Testing second-order perturbation theory for a linear rotor in an axial field

(a) A linear rotor has H = L² + V with V = −2 cos θ − 6 cos²θ, in units of its rotational constant. E₀ is its lowest energy. Let C be the energy through second order in P = V. First order is too high and the second-order term is negative, which suggests E₀ ≥ C. Prove or refute this.
(b) As in (a), with V = −4 cos θ − 6 cos²θ.

Bounds are rounded outwards (lower ones down, upper ones up). Gaps and percentages come from the rounded numbers as printed.

(a) The ground state has no node, so work among functions of θ alone. Here ∇²ψ = ψ″ + ψ′ cot θ, with weight sin θ. With c = cos θ ∈ [−1, 1], V = −6c² − 2c.

Without P = −6c² − 2c the state is φ = 1, at energy 0. Averaging over the normalized measure, ⟨cⁿ⁺²⟩/⟨cⁿ⟩ = (n + 1)/(n + 3) and odd moments vanish, so ⟨c²⟩ = 1/3 and ⟨c⁴⟩ = 1/5. Then the first order is ⟨−6c² − 2c⟩ = −2. The correction gφ solves −∇²g = 6c² + 2c − 2, and matching powers gives g = c² + c. The second order is
  ⟨g(P + 2)⟩ = ⟨−6c⁴ − 8c³ + 2c⟩ = −6/5
so C = −2 − 6/5 = −16/5 = −3.2.

Take ψ = 1 + 3c + 3c², so that ψ′ = (−6c − 3) sin θ. Averaging over the normalized measure, ⟨cⁿ⁺²⟩/⟨cⁿ⟩ = (n + 1)/(n + 3) and odd moments vanish, so ⟨c²⟩ = 1/3, ⟨c⁴⟩ = 1/5 and ⟨c⁶⟩ = 1/7. Then
  norm = ⟨9c⁴ + 18c³ + 15c² + 6c + 1⟩ = 9/5 + 5 + 1 = 39/5
  kinetic = ⟨−36c⁴ − 36c³ + 27c² + 36c + 9⟩ = −36/5 + 9 + 9 = 54/5
  potential = ⟨−54c⁶ − 126c⁵ − 126c⁴ − 66c³ − 18c² − 2c⟩ = −54/7 − 126/5 − 6 = −1362/35
and E₀ ≤ (54/5 − 1362/35)/(39/5) = −328/91 < −3.60. That is less than C, so the claim is false.

A valid lower bound. For real W(θ), integrating ‖ψ′ + Wψ‖² by parts gives H = A†A + U, with A = d/dθ + W and U = V + div W − W², where div W = W′ + W cot θ. As A†A ≥ 0, E₀ ≥ inf U, and a number lies under U if the difference can be written with no negative term. With W = (bc + a) sin θ, U = b²c⁴ + 2abc³ + (a² − b² + 3b − 6)c² + (−2ab + 2a − 2)c − a² − b, and inf U is largest near a = 1.08 and b = 1.05. For W = (c + 1) sin θ,
  div W = 3c² + 2c − 1 and W² = −c⁴ − 2c³ + 2c + 1
  U = c⁴ + 2c³ − 3c² − 2c − 2
  U + 33/8 = c⁴ + 2c³ − 3c² − 2c + 17/8 = (c − 7/8)²[(c + 1)(c + 11/4) + 15/1088] + (9/272)(c − 25/48)² ≥ 0
so E₀ ≥ −33/8 > −4.13.

So −4.13 ≤ E₀ ≤ −3.60, a gap of 13% of the zero-point energy (4.24). Numerically (uncertified) E₀ ≈ −3.756. On the same scale the lower bound misses it by 8.8%, and the upper by 3.7%. C = −3.2 lies above the numerical E₀ by 13% of that scale.

(b) With c = cos θ ∈ [−1, 1], V = −6c² − 4c.

Without P = −6c² − 4c the state is φ = 1, at energy 0. Averaging over the normalized measure, ⟨cⁿ⁺²⟩/⟨cⁿ⟩ = (n + 1)/(n + 3) and odd moments vanish, so ⟨c²⟩ = 1/3 and ⟨c⁴⟩ = 1/5. Then the first order is ⟨−6c² − 4c⟩ = −2. The correction gφ solves −∇²g = 6c² + 4c − 2, and matching powers gives g = c² + 2c. The second order is
  ⟨g(P + 2)⟩ = ⟨−6c⁴ − 16c³ − 6c² + 4c⟩ = −6/5 − 2 = −16/5
so C = −2 − 16/5 = −26/5 = −5.2.

Take ψ = 1 + 3c + 5c² + 3c³, so that ψ′ = (−9c² − 10c − 3) sin θ. Averaging over the normalized measure, ⟨cⁿ⁺²⟩/⟨cⁿ⟩ = (n + 1)/(n + 3) and odd moments vanish, so ⟨c²⟩ = 1/3, ⟨c⁴⟩ = 1/5, ⟨c⁶⟩ = 1/7 and ⟨c⁸⟩ = 1/9. Then
  norm = ⟨9c⁶ + 30c⁵ + 43c⁴ + 36c³ + 19c² + 6c + 1⟩ = 9/7 + 43/5 + 19/3 + 1 = 1808/105
  kinetic = ⟨−81c⁶ − 180c⁵ − 73c⁴ + 120c³ + 145c² + 60c + 9⟩ = −81/7 − 73/5 + 145/3 + 9 = 3272/105
  potential = ⟨−54c⁸ − 216c⁷ − 378c⁶ − 388c⁵ − 258c⁴ − 112c³ − 30c² − 4c⟩ = −6 − 54 − 258/5 − 10 = −608/5
and E₀ ≤ (3272/105 − 608/5)/(1808/105) = −1187/226 < −5.252. That is less than C, so the claim is false.

A valid lower bound. With W = (bc + a) sin θ, U = b²c⁴ + 2abc³ + (a² − b² + 3b − 6)c² + (−2ab + 2a − 4)c − a² − b, and inf U is largest near a = 2.02 and b = 0.331. For W = (3c/8 + 2) sin θ,
  div W = 9c²/8 + 4c − 3/8 and W² = −9c⁴/64 − 3c³/2 − 247c²/64 + 3c/2 + 4
  U = 9c⁴/64 + 3c³/2 − 65c²/64 − 3c/2 − 35/8
  U + 676/125 = (c − 4/5)²[(c + 1)(9c/64 + 507/320) + 13/800] + (43/800)(c − 2/5)² ≥ 0
so E₀ ≥ −676/125 = −5.408.

So −5.408 ≤ E₀ ≤ −5.252, a gap of 3.3% of the zero-point energy (4.71). Numerically (uncertified) E₀ ≈ −5.2892. On the same scale the lower bound misses it by 2.5%, and the upper by 0.79%. C = −5.2 lies above the numerical E₀ by 1.9% of that scale.